Ground state of 5 logarithmic charges on the interval (−2, 3) beside 3 fixed charges

5 classical unit charges move on the interval (−2, 3), with the pair energy −ln|x − x′|. Each also has the energy U(x) = −(3/2) ln|x + 2| − 3 ln|x| − (3/2) ln|x − 3|, from a charge 3/2 fixed at −2, a charge 3 fixed at 0 and a charge 3/2 fixed at 3. Find the lowest energy E₀, and how many charges lie on each side of 0.

Bounds, including the cost of any other n, are rounded outwards (lower ones down, upper ones up). Gaps come from the printed bounds.

With the order fixed, and the number n of charges left of 0, every term is convex, so the energy lies above its tangent plane and a stationary point is that sector's minimum. Following Stieltjes, let y = Π(x − x_i). The force on x_i from the other mobile charges is y″/(2y′), and must equal U′ = −(3/2)/(x + 2) − 3/x − (3/2)/(x − 3). So (x³ − x² − 6x)y″ + (12x² − 9x − 36)y′ vanishes at all 5 zeros of y, and is a multiple of y. The leading power fixes the factor as 80x + λ, with λ still free.

Moving 80xy to the left leaves a tridiagonal eigenvalue problem for λ:
1 ↦ −80x
x ↦ −68x² − 9x − 36
x² ↦ −54x³ − 20x² − 84x
x³ ↦ −38x⁴ − 33x³ − 144x²
x⁴ ↦ −20x⁵ − 48x⁴ − 216x³
x⁵ ↦ −65x⁵ − 300x⁴
The leading minors of λ minus this matrix, by the three-term recursion, are
λ
λ² + 9λ − 2880
λ³ + 29λ² − 8412λ − 57600
λ⁴ + 62λ³ − 15231λ² − 405180λ + 20494080
λ⁵ + 110λ⁴ − 20463λ³ − 1374300λ² + 70091136λ + 1456496640
λ⁶ + 175λ⁵ − 19313λ⁴ − 3076395λ³ + 72147636λ² + 8443500480λ − 28292198400

The last has 6 real roots. Each gives a y with a different n, as isolating its zeros in interval arithmetic shows, so every sector is covered. Σx and E use the unrounded zeros.
λ | Σx | zeros | n | E, at least
−185.791 | −6.04 | −1.84, −1.585, −1.252, −0.874, −0.489 | 5 | −3.1770
−117.371 | −2.619 | −1.807, −1.5, −1.101, −0.649, 2.437 | 4 | −13.4325
−54.971 | 0.501 | −1.761, −1.381, −0.877, 1.923, 2.598 | 3 | −19.5366
3.272 | 3.414 | −1.692, −1.187, 1.453, 2.161, 2.679 | 2 | −21.888007
60.354 | 6.268 | −1.562, 1.065, 1.732, 2.301, 2.731 | 1 | −20.6165
119.506 | 9.225 | 0.778, 1.359, 1.917, 2.402, 2.769 | 0 | −15.5359
Each sector attains its E, so −21.888007 ≤ E₀ ≤ −21.888006, with n = 2. Any other n costs at least 1.2 more. For n = 2, y ≈ x⁵ − 3.414x⁴ − 3.289x³ + 15.86x² + 1.535x − 16.89.

Cluster bounds, for comparison. Averaging over all subsets of m charges, E is 20/(m(m − 1)) times the mean energy of a subset in the weaker field tU, with t = (m − 1)/4. The same equation gives a subset's minimum. The last column is the gap per pair, relative to the unit coupling.
m | t | best positions | minimum | factor | lower bound | gap
2 | 1/4 | −1.543, 2.42 | −2.99210 | 10 | −29.921 | 80%
3 | 1/2 | −1.556, 1.571, 2.613 | −7.57580 | 10/3 | −25.253 | 34%
4 | 3/4 | −1.56, 1.237, 2.073, 2.689 | −13.48139 | 5/3 | −22.469 | 5.8%